A sum of squares for a compass model in a field on a square

Each site has a spin ½ with Pauli matrices X, Y, Z, and a string is a product of these. Enclose the lowest eigenvalue E₀ of
  (a) H = Z₁Z₂ + X₁X₄ + X₂X₃ + Z₃Z₄ − X₁ − X₂ − X₃ − X₄ − 2Z₁ − 2Z₂ − 2Z₃ − 2Z₄
  (b) H = 3X₁X₂ + 3Z₁Z₄ + 3Z₂Z₃ + 3X₃X₄ − Y₁ − Y₂ − Y₃ − Y₄
  (c) H = 2X₁X₂ + 2Z₁Z₄ + 2Z₂Z₃ + 2X₃X₄ − Y₁ − Y₂ − Y₃ − Y₄

Bounds are rounded outwards (lower ones down, upper ones up). Unless stated otherwise, percentages come from the rounded numbers as printed.

(a) Giving each term its own lowest eigenvalue, E₀ ≥ −16. The aim is to write the energy as a constant plus squares A†A, whose means cannot be negative. H is unchanged by the site permutations (1 2)(3 4) and (1 3)(2 4). Average the ground state over the group that these generate, and write ≃ between operators that then have equal means. Then H ≃ 2Z₁Z₂ + 2X₁X₄ − 4X₁ − 8Z₁. In A†A, two strings with real coefficients leave a cross term only if they commute, and a relative factor i reverses that. Take
  A₁ = 1 + Z₁Z₂ − Z₁ − Z₂
    A₁² = 4 + 4Z₁Z₂ − 4Z₁ − 4Z₂ ≃ 4 + 4Z₁Z₂ − 8Z₁
  A₂ = X₂X₃ − 6X₂ − 3X₃ + 4Z₂ − 7iY₂ + iY₂X₃
    A₂†A₂ = 112 − 26X₃ − 62X₂ + 2Z₂X₃ − 86Z₂ + 44X₂X₃ ≃ 112 − 88X₁ + 2Z₁X₄ − 86Z₁ + 44X₁X₄
Let W = 45A₁² + 4A₂†A₂, and compare it with the energy term by term:
operator | coefficient in W | in 90H
Z₁Z₂ | 45·4 = 180 | 180
X₁X₄ | 4·44 = 176 | 180
X₁ | 4·(−88) = −352 | −360
Z₁ | 45·(−8) + 4·(−86) = −704 | −720
Z₁X₄ | 4·2 = 8 | 0
1 | 45·4 + 4·112 = 628 | 0
So 90H ≃ W − 628 + 4X₁X₄ − 8X₁ − 16Z₁ − 8Z₁X₄. As ⟨W⟩ ≥ 0 and no string's mean exceeds 1 in size, E₀ ≥ (−628 − 4 − 8 − 16 − 8)/90 = −332/45 ≥ −7.3778.

For an upper bound, take these blocks side by side (unnormalized, with Z = 1 on ↑):
  5|↑↑⟩ + |↑↓⟩ + |↓↑⟩ − |↓↓⟩ on sites 1 and 4, with ⟨X₁⟩ = ⟨X₄⟩ = 2/7, ⟨Z₁⟩ = ⟨Z₄⟩ = 6/7, ⟨X₁X₄⟩ = −2/7
  5|↑↑⟩ + |↑↓⟩ + |↓↑⟩ − |↓↓⟩ on sites 2 and 3, with ⟨X₂⟩ = ⟨X₃⟩ = 2/7, ⟨Z₂⟩ = ⟨Z₃⟩ = 6/7, ⟨X₂X₃⟩ = −2/7
A term's mean is the product of its parts' means in the blocks. This gives ⟨H⟩ = (6/7)·(6/7) − 2/7 − 2/7 + (6/7)·(6/7) − 2/7 − 2/7 − 2/7 − 2/7 − 2·(6/7) − 2·(6/7) − 2·(6/7) − 2·(6/7) = −348/49 ≤ −7.1020.

Hence −7.3778 ≤ E₀ ≤ −7.1020, a gap of 3.9% of the trial energy's depth below the spectrum's mean (at 0). Numerically (uncertified) E₀ ≈ −7.1881, so the lower bound has 69% of the slack. Of the unrounded lower bound's slack in the ground state, in shares rounded to add up, the squares in turn hold 6%, 7%, and the leftover terms 87%.

(b) Term by term, E₀ ≥ −16. Average as before. Then H ≃ 6X₁X₂ + 6Z₁Z₄ − 4Y₁. Take
  A₁ = 6 + 9Z₁Z₄ + 4iX₁Z₄ + 6iY₁X₂Z₄
    A₁†A₁ = 169 + 108Z₁Z₄ − 72Y₁ + 108X₁X₂
Let W = A₁†A₁:
operator | in W | in 18H
X₁X₂ | 108 | 108
Z₁Z₄ | 108 | 108
Y₁ | −72 | −72
1 | 169 | 0
So 18H ≃ W − 169. As ⟨W⟩ ≥ 0, E₀ ≥ −169/18 ≥ −9.3889.

For an upper bound, start from the state with Y₁ = Y₂ = Y₃ = Y₄ = 1. With c = cos θ and s = sin θ, U = exp(iθG/2) has U†PU = cP + i·sPG if P anticommutes with G. Apply U in turn for
  G = Z₂X₃, c₁ = 3/5, s₁ = 4/5
  G = X₁Z₄, c₂ = 3/5, s₂ = 4/5
  G = Z₃X₄, c₃ = 15/17, s₃ = −8/17
  G = X₁Z₂, c₄ = 21/29, s₄ = −20/29
Only products of the fixed strings have nonzero means in the starting state, so ⟨X₁X₂⟩ = c₁s₄ = −12/29, ⟨Z₁Z₄⟩ = −s₂c₃c₄ − s₁s₃s₄ = −380/493, ⟨Z₂Z₃⟩ = −s₁ = −4/5, ⟨X₃X₄⟩ = c₁s₃ = −24/85, ⟨Y₁⟩ = c₂c₄ = 63/145, ⟨Y₂⟩ = c₁c₄ = 63/145, ⟨Y₃⟩ = c₁c₃ = 9/17, ⟨Y₄⟩ = c₂c₃ = 9/17. This gives ⟨H⟩ = 3·(−12/29) + 3·(−380/493) + 3·(−4/5) + 3·(−24/85) − 63/145 − 63/145 − 9/17 − 9/17 ≤ −8.7286.

Hence −9.3889 ≤ E₀ ≤ −8.7286, a gap of 7.6% of the trial energy's depth below the spectrum's mean (at 0). Numerically E₀ ≈ −9.3808, so the upper bound has 99% of the slack.

(c) Term by term, E₀ ≥ −12. Average as before. Then H ≃ 4X₁X₂ + 4Z₁Z₄ − 4Y₁. Take
  A₁ = 5 + 3X₁X₂ + 3Z₂Z₃ − 3Y₂
    A₁² = 52 + 30X₁X₂ + 30Z₂Z₃ − 30Y₂ ≃ 52 + 30X₁X₂ + 30Z₁Z₄ − 30Y₁
Let W = 2A₁²:
operator | in W | in 15H
X₁X₂ | 2·30 = 60 | 60
Z₁Z₄ | 2·30 = 60 | 60
Y₁ | 2·(−30) = −60 | −60
1 | 2·52 = 104 | 0
So 15H ≃ W − 104. Thus E₀ ≥ −104/15 ≥ −6.9334.

For an upper bound, start from the state with Y₁ = Y₂ = Y₃ = Y₄ = 1. Apply U in turn for
  G = Z₂X₃, c₁ = 21/29, s₁ = 20/29
  G = X₁Z₄, c₂ = 21/29, s₂ = 20/29
  G = Z₃X₄, c₃ = 15/17, s₃ = −8/17
  G = X₁Z₂, c₄ = 4/5, s₄ = −3/5
Then ⟨X₁X₂⟩ = c₁s₄ = −63/145, ⟨Z₁Z₄⟩ = −s₂c₃c₄ − s₁s₃s₄ = −336/493, ⟨Z₂Z₃⟩ = −s₁ = −20/29, ⟨X₃X₄⟩ = c₁s₃ = −168/493, ⟨Y₁⟩ = c₂c₄ = 84/145, ⟨Y₂⟩ = c₁c₄ = 84/145, ⟨Y₃⟩ = c₁c₃ = 315/493, ⟨Y₄⟩ = c₂c₃ = 315/493. This gives ⟨H⟩ = 2·(−63/145) + 2·(−336/493) + 2·(−20/29) + 2·(−168/493) − 84/145 − 84/145 − 315/493 − 315/493 = −572/85 ≤ −6.7294.

Hence −6.9334 ≤ E₀ ≤ −6.7294, a gap of 3.0% of the trial energy's depth below the spectrum's mean (at 0). Numerically E₀ ≈ −6.9282, so the upper bound has 97% of the slack.